Do the charges −1, −1.1 and 3/2 bind at masses 1, 0.8 and 1?

In the 3D continuum (ħ = 1), three particles with masses 1, 0.8 and 1 and charges −1, −1.1 and 3/2 have
H = p₁²/2 + 5p₂²/8 + p₃²/2 + 1.1/r₁₂ − 3/(2r₁₃) − 1.65/r₂₃.
E is the bottom of the spectrum at zero total momentum, with no exchange symmetry imposed.

Final and intermediate bounds are rounded outwards (lower ones down, upper ones up), with their coefficients rounded in the safe direction. Percentages come from the printed numbers.

1. The threshold. The atom 13 has reduced mass 1/2 and energy −9/16 and the atom 23 has reduced mass 4/9 and energy −0.605, so binding means E < −0.605. Far away, particle 1 feels −0.4/r, which guarantees some binding but not how much.

2. One exponential. Any state's mean energy bounds E from above. Put r₁₂ = x + y, r₁₃ = x + z, r₂₃ = y + z, with volume r₁₂r₁₃r₂₃ dx dy dz. For the weight exp(−αx − βy − γz), let Π = αβγ. In units of 1/Π³, the overlap (the integral of 1) is 2(α + β + γ)(αβ + αγ + βγ) − 4Π, and the integral of 1/r₁₂ is 2α²β² + (α + β + γ)Π. By parts, ψ = e^(−F) has ⟨p²⟩ = ⟨∇²F⟩/2. Between two exponentials with exponents a, b and a′, b′ at a particle, its p² gives (a + b)(a′ + b′) − (ab′ + a′b)(1 − cos θ), with θ the angle there, and the integral of 1 − cos θ₁ is 4α²(β + γ). Take ψ = exp(−r₁₃/2 − r₂₃/2).
ψ² has (α, β, γ) = (1, 1, 2), Π = 2 and overlap 2·4·5 − 4·2 = 32. 1/r₁₂ gives 2·1² + 8 = 10, 1/r₁₃ gives 2·2² + 8 = 16 and 1/r₂₃ gives 2·2² + 8 = 16.
Then p₁² gives (1/2)·16 = 8, p₂² gives (1/2)·16 = 8 and p₃² gives (1/2)·16 + (1/2)·16 = 16. The kinetic energy is (1/2)·8 + (5/8)·8 + (1/2)·16 = 17 and the net attraction is −1.1·10 + (3/2)·16 + 1.65·16 = 39.4.
Multiplying the exponents by λ gives ⟨H⟩ ≤ 0.53125λ² − 1.2312λ. At λ ≈ 1.159, E ≤ −1.2312²/(4·0.53125) ≤ −0.7133. That is 17.9% below −0.605.

3. Two exponentials. Take ψ = φ + χ, with φ = exp(−4r₁₃ − 9r₂₃) and χ = exp(−9r₁₃ − 4r₂₃).
φ² has (α, β, γ) = (8, 18, 26), Π = 3744 and overlap 2·52·820 − 4·3744 = 70304. 1/r₁₂ gives 2·144² + 194688 = 236160, 1/r₁₃ gives 2·208² + 194688 = 281216 and 1/r₂₃ gives 2·468² + 194688 = 632736.
Then p₁² gives 4·281216 = 1124864, p₂² gives 9·632736 = 5694624 and p₃² gives 4·281216 + 9·632736 = 6819488. The kinetic energy is (1/2)·1124864 + (5/8)·5694624 + (1/2)·6819488 = 7531316 and the net attraction is −1.1·236160 + (3/2)·281216 + 1.65·632736 = 1206062.4.
φχ has (α, β, γ) = (13, 13, 26), Π = 4394 and overlap 2·52·845 − 4·4394 = 70304. 1/r₁₂ gives 2·169² + 228488 = 285610, 1/r₁₃ gives 2·338² + 228488 = 456976 and 1/r₂₃ gives 2·338² + 228488 = 456976. The three 1 − cos θ give 26364, 26364 and 70304.
Then p₁² gives 36·70304 = 2530944, p₂² gives 36·70304 = 2530944 and p₃² gives 169·70304 − 97·70304 = 5061888. The kinetic energy is (1/2)·2530944 + (5/8)·2530944 + (1/2)·5061888 = 5378256 and the net attraction is −1.1·285610 + (3/2)·456976 + 1.65·456976 = 1125303.4.
χ² has (α, β, γ) = (18, 8, 26), Π = 3744 and overlap 2·52·820 − 4·3744 = 70304. 1/r₁₂ gives 2·144² + 194688 = 236160, 1/r₁₃ gives 2·468² + 194688 = 632736 and 1/r₂₃ gives 2·208² + 194688 = 281216.
Then p₁² gives 9·632736 = 5694624, p₂² gives 4·281216 = 1124864 and p₃² gives 9·632736 + 4·281216 = 6819488. The kinetic energy is (1/2)·5694624 + (5/8)·1124864 + (1/2)·6819488 = 6960096 and the net attraction is −1.1·236160 + (3/2)·632736 + 1.65·281216 = 1153334.4.
Relative to φ², the other two have the weights 2·(144/169)³ ≈ 1.237250 and (1)³ = 1. The sums are about 227592 for the norm, 21145700 for the kinetic energy and 3751680 for the attraction.
Multiplying the exponents by λ gives ⟨H⟩ ≤ 92.911λ² − 16.484λ. At λ ≈ 0.08871, E ≤ −16.484²/(4·92.911) ≤ −0.7311.

Result: E ≤ −0.7311. The system is bound by at least 0.7311 − 0.605 = 0.1261, or about 20.8% of the atom's binding energy. A large basis gives −0.7442 (uncertified), so the proof finds about 91% of the binding.
Step 3's state has ⟨1/r₁₂⟩ ≤ 0.322, ⟨1/r₁₃⟩ ≈ 0.577 and ⟨1/r₂₃⟩ ≈ 0.577. So it stays below −0.605 while the coefficient of 1/r₁₂ is under 1.1 + 0.1261/0.322 ≥ 1.49.

Second case. Three particles with masses 1, 0.8 and 1 and charges −1, −1.2 and 3/2 have
H = p₁²/2 + 5p₂²/8 + p₃²/2 + 1.2/r₁₂ − 3/(2r₁₃) − 1.8/r₂₃.

1. The threshold. The atom 13 has reduced mass 1/2 and energy −9/16 and the atom 23 has reduced mass 4/9 and energy −0.72, so binding means E < −0.72. Far away, particle 1 feels −0.3/r, which guarantees some binding but not how much.

2. One exponential. Take ψ = exp(−r₁₃ − 3r₂₃/2).
ψ² has (α, β, γ) = (2, 3, 5), Π = 30 and overlap 2·10·31 − 4·30 = 500. 1/r₁₂ gives 2·6² + 300 = 372, 1/r₁₃ gives 2·10² + 300 = 500 and 1/r₂₃ gives 2·15² + 300 = 750.
Then p₁² gives 500, p₂² gives (3/2)·750 = 1125 and p₃² gives 500 + (3/2)·750 = 1625. The kinetic energy is (1/2)·500 + (5/8)·1125 + (1/2)·1625 = 14125/8 and the net attraction is −1.2·372 + (3/2)·500 + 1.8·750 = 1653.6.
Multiplying the exponents by λ gives ⟨H⟩ ≤ 3.5313λ² − 3.3072λ. At λ ≈ 0.4683, E ≤ −3.3072²/(4·3.5313) ≤ −0.7743. That is 7.5% below −0.72.

3. Two exponentials. Take ψ = φ + 0.9χ, with φ = exp(−6r₁₃ − 3r₂₃) and χ = exp(−2r₁₃ − 6r₂₃).
φ² has (α, β, γ) = (12, 6, 18), Π = 1296 and overlap 2·36·396 − 4·1296 = 23328. 1/r₁₂ gives 2·72² + 46656 = 57024, 1/r₁₃ gives 2·216² + 46656 = 139968 and 1/r₂₃ gives 2·108² + 46656 = 69984.
Then p₁² gives 6·139968 = 839808, p₂² gives 3·69984 = 209952 and p₃² gives 6·139968 + 3·69984 = 1049760. The kinetic energy is (1/2)·839808 + (5/8)·209952 + (1/2)·1049760 = 1076004 and the net attraction is −1.2·57024 + (3/2)·139968 + 1.8·69984 = 267494.4.
φχ has (α, β, γ) = (8, 9, 17), Π = 1224 and overlap 2·34·361 − 4·1224 = 19652. 1/r₁₂ gives 2·72² + 41616 = 51984, 1/r₁₃ gives 2·136² + 41616 = 78608 and 1/r₂₃ gives 2·153² + 41616 = 88434. The three 1 − cos θ give 6656, 8100 and 19652.
Then p₁² gives 12·19652 = 235824, p₂² gives 18·19652 = 353736 and p₃² gives 72·19652 − 42·19652 = 589560. The kinetic energy is (1/2)·235824 + (5/8)·353736 + (1/2)·589560 = 633777 and the net attraction is −1.2·51984 + (3/2)·78608 + 1.8·88434 = 214712.4.
χ² has (α, β, γ) = (4, 12, 16), Π = 768 and overlap 2·32·304 − 4·768 = 16384. 1/r₁₂ gives 2·48² + 24576 = 29184, 1/r₁₃ gives 2·64² + 24576 = 32768 and 1/r₂₃ gives 2·192² + 24576 = 98304.
Then p₁² gives 2·32768 = 65536, p₂² gives 6·98304 = 589824 and p₃² gives 2·32768 + 6·98304 = 655360. The kinetic energy is (1/2)·65536 + (5/8)·589824 + (1/2)·655360 = 729088 and the net attraction is −1.2·29184 + (3/2)·32768 + 1.8·98304 = 191078.4.
Relative to φ², the other two have the weights 1.8·(18/17)³ ≈ 2.136699 and 0.81·(27/16)³ ≈ 3.892390. The sums are about 129091 for the norm, 5268090 for the kinetic energy and 1470020 for the attraction.
Multiplying the exponents by λ gives ⟨H⟩ ≤ 40.810λ² − 11.387λ. At λ ≈ 0.1395, E ≤ −11.387²/(4·40.810) ≤ −0.7943.

Result: E ≤ −0.7943. The system is bound by at least 0.7943 − 0.72 = 0.0743, or about 10.3% of the atom's binding energy. A large basis gives −0.8074 (uncertified), so the proof finds about 85% of the binding.
Step 3's state has ⟨1/r₁₂⟩ ≤ 0.305, ⟨1/r₁₃⟩ ≈ 0.471 and ⟨1/r₂₃⟩ ≈ 0.693. So it stays below −0.72 while the coefficient of 1/r₁₂ is under 1.2 + 0.0743/0.305 ≥ 1.44.